Three-spin clusters in a Heisenberg magnet on a tree of eight sites

Site i has spin sᵢ and spin vector Sᵢ (ħ = 1). Enclose the lowest eigenvalue E₀ of
  (a) H = 6S₁·S₂ + 3S₂·S₃ + 6S₃·S₄ + 6S₄·S₅ + 5S₅·S₆ + 3S₅·S₇ + 6S₇·S₈, with all spins 1/2
  (b) H = S₁·S₂ + 6S₂·S₃ + S₃·S₄ + 3S₄·S₅ + 6S₅·S₆ + 3S₅·S₇ + 3S₇·S₈, with all spins 1/2
  (c) H = 3S₁·S₂ + 3S₂·S₃ + 2S₃·S₄ + 2S₄·S₅ + S₅·S₆ + S₅·S₇ + 3S₇·S₈, with all spins 1/2

Bounds are rounded outwards (lower ones down, upper ones up). Percentages come from the rounded numbers as printed.

(a) Giving each term its own lowest eigenvalue, E₀ ≥ −105/4. On the doublets of three spins ½, the swaps 2Sᵢ·Sⱼ + ½ act as reflections in mirrors 60° apart. So a cluster with couplings u, v, w has the levels −(u + v + w)/4 ± R/2, with R² = u² + v² + w² − uv − uw − vw, and a quartet at (u + v + w)/4. Split H into these parts:
  6S₁·S₂ + 3S₂·S₃ has R² = 36 + 9 − 18 = 27, minimum −9/4 − 3√3/2
  6S₃·S₄ + (7/2)S₄·S₅ has R² = 36 + 49/4 − 21 = 109/4, minimum −19/8 − √109/4
  (5/2)S₄·S₅ + 5S₅·S₆ has R² = 25/4 + 25 − 25/2 = 75/4, minimum −15/8 − 5√3/4
  3S₅·S₇ + 6S₇·S₈ has R² = 9 + 36 − 18 = 27, minimum −9/4 − 3√3/2
The shared terms add up: 7/2 + 5/2 = 6 for S₄·S₅. So E₀ ≥ −18.7213.

For an upper bound, take 2a − b, where a = (1,2)(3,4)(5,6)(7,8), b = (1,2)(3,6)(4,5)(7,8) are products of singlets (↑↓ − ↓↑)/√2. Between two of them, Sᵢ·Sⱼ is −3/4 or 3/4 times the overlap if their bonds link i to j in an odd or even number of steps, and otherwise 0. So
  ⟨a|H|a⟩ = (3/4)(−6 − 6 − 5 − 6) = −69/4
  ⟨a|b⟩ = −1/2, ⟨a|H|b⟩ = (−3/8)(−6 − 6 − 6 − 5 − 6) = 87/8
  ⟨b|H|b⟩ = (3/4)(−6 − 6 − 6) = −27/2
and ⟨H⟩ = [4·(−69/4) − 4·(87/8) − 27/2]/[4 − 4·(−1/2) + 1] = −18.

Hence −18.7213 ≤ E₀ ≤ −18, a gap of 4.0% of the trial energy's depth below the spectrum's mean (at 0). Numerically (uncertified) E₀ ≈ −18.3569, so the lower bound has 51% of the slack.

(b) Term by term, E₀ ≥ −69/4. Split H into these parts:
  S₁·S₂ + 3S₂·S₃ has R² = 1 + 9 − 3 = 7, minimum −1 − √7/2
  3S₂·S₃ + S₃·S₄ has R² = 9 + 1 − 3 = 7, minimum −1 − √7/2
  3S₄·S₅ + (9/2)S₅·S₆ has R² = 9 + 81/4 − 27/2 = 63/4, minimum −15/8 − 3√7/4
  (3/2)S₅·S₆ + S₅·S₇ has R² = 9/4 + 1 − 3/2 = 7/4, minimum −5/8 − √7/4
  2S₅·S₇ + 3S₇·S₈ has R² = 4 + 9 − 6 = 7, minimum −5/4 − √7/2
Here 3 + 3 = 6 for S₂·S₃; 9/2 + 3/2 = 6 for S₅·S₆; 1 + 2 = 3 for S₅·S₇. So E₀ ≥ −23/4 − 5√7/2 ≥ −12.3644.

For an upper bound, take 5a − 2b + c, where a = (1,4)(2,3)(5,6)(7,8), b = (1,6)(2,3)(4,5)(7,8), c = (1,4)(2,3)(5,7)(6,8). So
  ⟨a|H|a⟩ = (3/4)(−6 − 6 − 3) = −45/4
  ⟨a|b⟩ = −1/2, ⟨a|H|b⟩ = (−3/8)(−6 − 3 − 6 − 3) = 27/4
  ⟨a|c⟩ = 1/2, ⟨a|H|c⟩ = (3/8)(−6 − 6 − 3 − 3) = −27/4
  ⟨b|H|b⟩ = (3/4)(−6 − 3 − 3) = −9
  ⟨b|c⟩ = −1/4, ⟨b|H|c⟩ = (−3/16)(−6 − 3 − 6 − 3 − 3) = 63/16
  ⟨c|H|c⟩ = (3/4)(−6 − 3) = −27/4
and ⟨H⟩ = [25·(−45/4) − 20·(27/4) + 10·(−27/4) + 4·(−9) − 4·(63/16) − 27/4]/[25 − 20·(−1/2) + 10·(1/2) + 4 − 4·(−1/4) + 1] = −2169/184 ≤ −11.7880.

Hence −12.3644 ≤ E₀ ≤ −11.7880, a gap of 4.9% of the trial energy's depth below the spectrum's mean (at 0). Numerically E₀ ≈ −11.9569, so the lower bound has 71% of the slack.

(c) Term by term, E₀ ≥ −45/4. Split H into these parts:
  3S₁·S₂ + (9/4)S₂·S₃ has R² = 9 + 81/16 − 27/4 = 117/16, minimum −21/16 − 3√13/8
  (3/4)S₂·S₃ + (3/4)S₃·S₄ has R² = 9/16 + 9/16 − 9/16 = 9/16, minimum −3/4
  (5/4)S₃·S₄ + (5/4)S₄·S₅ has R² = 25/16 + 25/16 − 25/16 = 25/16, minimum −5/4
  (3/4)S₄·S₅ + S₅·S₆ has R² = 9/16 + 1 − 3/4 = 13/16, minimum −7/16 − √13/8
  S₅·S₇ + 3S₇·S₈ has R² = 7, minimum −1 − √7/2
Here 9/4 + 3/4 = 3 for S₂·S₃; 3/4 + 5/4 = 2 for S₃·S₄; 5/4 + 3/4 = 2 for S₄·S₅. So E₀ ≥ −19/4 − √7/2 − √13/2 ≥ −7.8757.

For an upper bound, take 3a + 2b − c, where a = (1,2)(3,4)(5,6)(7,8), b = (1,6)(2,3)(4,5)(7,8), c = (1,3)(2,5)(4,6)(7,8). So
  ⟨a|H|a⟩ = (3/4)(−3 − 2 − 1 − 3) = −27/4
  ⟨a|b⟩ = 1/4, ⟨a|H|b⟩ = (3/16)(−3 − 3 − 2 − 2 − 1 − 3) = −21/8
  ⟨a|c⟩ = 1/4, ⟨a|H|c⟩ = (3/16)(−3 + 3 − 2 + 2 − 1 − 3) = −3/4
  ⟨b|H|b⟩ = (3/4)(−3 − 2 − 3) = −6
  ⟨b|c⟩ = 1/4, ⟨b|H|c⟩ = (3/16)(3 − 3 − 2 − 2 + 1 − 3) = −9/8
  ⟨c|H|c⟩ = (3/4)(−3) = −9/4
and ⟨H⟩ = [9·(−27/4) + 12·(−21/8) − 6·(−3/4) + 4·(−6) − 4·(−9/8) − 9/4]/[9 + 12·(1/4) − 6·(1/4) + 4 − 4·(1/4) + 1] = −219/29 ≤ −7.5517.

Hence −7.8757 ≤ E₀ ≤ −7.5517, a gap of 4.3% of the trial energy's depth below the spectrum's mean (at 0). Numerically E₀ ≈ −7.6113, so the lower bound has 82% of the slack.